Magnetization steps of spins 1/2 on a tetrahedron inside an eight-membered ring

All 12 sites have spin s = 1/2. H = Σ J Sᵢ·Sⱼ over 26 bonds:
J = 1 on the path 5–6–…–12, 1–2, 1–3, 1–4, 1–5, 1–6, 1–12, 2–3, 2–4, 2–6, 2–7, 2–8, 3–4, 3–8, 3–9, 3–10, 4–10, 4–11, 4–12, 5–12
Bound the lowest energy E(S) of each total spin. With M the total Sᶻ, which M are provably the ground state's in H − hM?

Bounds on E(S) are rounded outwards (lower ones down, upper ones up), and the largest ε is rounded up. Gaps, steps and percentages come from the printed numbers.

The polarized state has E(6) = 26×0.25 = 6.5. A magnon Σ uᵢS⁻ᵢ lowers this by ε if εuᵢ = Σⱼ J sⱼ(uᵢ − uⱼ). Here Σⱼ J sⱼ is 3 on {1,2,3,4}, 1.5 on {5,7,9,11} and 2 on {6,8,10,12}, which leads to ε(ε − 2)²(ε − 3)(ε² − 5ε + 5)(ε³ − 7ε² + 14ε − 7)² = 0. The largest ε is the top root of ε³ − 7ε² + 14ε − 7, just under 3.802 (2-fold). Magnons are bosons whose hard cores and SᶻSᶻ repulsion (J > 0) only raise the energy, so E(6 − k) ≥ 6.5 − 3.802k, and ε is the saturation field.

For S = 2, split H − (17/18)M into solvable pieces and their symmetry images, whose minima add up to a lower bound. S(A) sums the spins on the sites A, and a ⊗ b → c gives the sizes of two spins and of their sum. M′ is a piece's own M:
  (2/9) S₅·S₆ − (2/9)M′ is least at 1/2 ⊗ 1/2 → 0: (2/9)×(−3/4) − (2/9)×0 = −1/6; likewise S₅·S₁₂, S₆·S₇, S₇·S₈, S₈·S₉, S₉·S₁₀, S₁₀·S₁₁ and S₁₁·S₁₂
  (1/9) S₁·S(3,6,12) is least at 1/2 ⊗ 3/2 → 1: (1/9)×(−5/4) = −5/36; likewise S₂·S(4,6,8), S₃·S(1,8,10) and S₄·S(2,10,12)
  (1/9) S₆·S(5,7) − (1/6)M′ is least at 1/2 ⊗ 1 → 1/2: (1/9)×(−1) − (1/6)×(1/2) = −7/36; likewise S₈·S(7,9), S₁₀·S(9,11) and S₁₂·S(5,11)
  (1/9) S(1,2,6)² is least at spin 1/2: (1/9)×(3/4) = 1/12; likewise S(1,4,12)², S(2,3,8)² and S(3,4,10)²
  (1/4) S(1,5,6)² is least at spin 1/2: (1/4)×(3/4) = 3/16 [8 images]
  (7/18) S(1,2,3,4)² − (7/9)M′ is least at spin 0: (7/18)×0 − (7/9)×0 = 0
  (1/6) S(1,5)·S(6,12) − (1/6)M′ is least at 1 ⊗ 1 → 0: (1/6)×(−2) − (1/6)×0 = −1/3; likewise S(2,7)·S(6,8), S(3,9)·S(8,10) and S(4,11)·S(10,12)
Bonds in several pieces get their full J: 7/9 + 2/9 = 1 on 1–2; 7/9 + 2×1/9 = 1 on 1–3; 2×1/2 = 1 on 1–5; 1/2 + 2/9 + 1/6 + 1/9 = 1 on 1–6, 5–6 (and bonds equivalent by symmetry). The pieces' fields total 7/9 + 1/6 = 17/18 on 1, 2, 3, 4; 2×2/9 + 3×1/6 = 17/18 on 5…12. Subtract the squares' s(s+1) terms, 20/3. The sum is −8×1/6 − 4×5/36 − 4×7/36 + 4×1/12 + 8×3/16 − 4×1/3 − 20/3 = −53/6, so at M = S, E(S) ≥ −53/6 + (17/18)S.

A moment bound minimizes ⟨H⟩ requiring only ⟨O†O⟩ ≥ 0 for spin polynomials O of a given degree (at degree 3, scalars and vectors on connected sites), and that S² acts as S(S+1) in the moments used. From degree 2 it also uses two facts about a sector's lowest state: ⟨[H, Sᵢ·Sⱼ×Sₖ]⟩ = 0, and ⟨[O, [H, O]]⟩ ≥ 0 for O = Σ c Sᵢ·Sⱼ. At S = 2 the sizes are 13 (<0.1 s), 225 (0.3 s) and 1185 (2 s) moments. Certified bounds on E(S), with the pieces retuned for each S:
S | multiplets | magnons ≥ | pieces ≥ | degree 1 ≥ | degree 2 ≥ | degree 3 ≥ | trial ≤
5 | 11 | 2.698 | 2.312 | −2.001 | 2.661 | 2.698 | 2.699
4 | 54 | −1.104 | −1.334 | −4.501 | −0.405 | −0.259 | −0.252
3 | 154 | −4.906 | −4.500 | −6.501 | −2.742 | −2.597 | −2.449
2 | 275 | −8.708 | −6.945 | −8.001 | −4.482 | −4.322 | −4.072
1 | 297 | −12.510 | −7.500 | −8.938 | −5.576 | −5.418 | −5.313
0 | 132 | −16.312 | −7.500 | −8.822 | −5.856 | −5.706 | −5.687

Relative to the spectrum's width, about 6.5 + 5.687 = 12.187, the worst gaps to the trial energies are 87% for magnons (at S = 0), 24% for pieces (at S = 2), 39% for degree 1 (at S = 5), 3.4% for degree 2 (at S = 2) and 2.1% for degree 3 (at S = 2).

M = S is lowest wherever its trial energy − hS is below the lower bound − hS′ of every other spin S′. That proves these steps below saturation:
  M = 0 between h = 0 and −5.418 + 5.687 = 0.269
  M = 1 between h = −5.313 + 5.706 = 0.393 and −4.322 + 5.313 = 0.991
  M = 2 between h = −4.072 + 5.418 = 1.346 and −2.597 + 4.072 = 1.475
  M = 3 between h = −2.449 + 4.322 = 1.873 and −0.259 + 2.449 = 2.19
  M = 4 between h = −0.252 + 2.597 = 2.345 and 2.698 + 0.252 = 2.95
  M = 5 between h = 2.699 + 0.259 = 2.958 and 6.5 − 2.699 = 3.801
The widest of these, at 5/6 of the full M, spans 22% of the saturation field.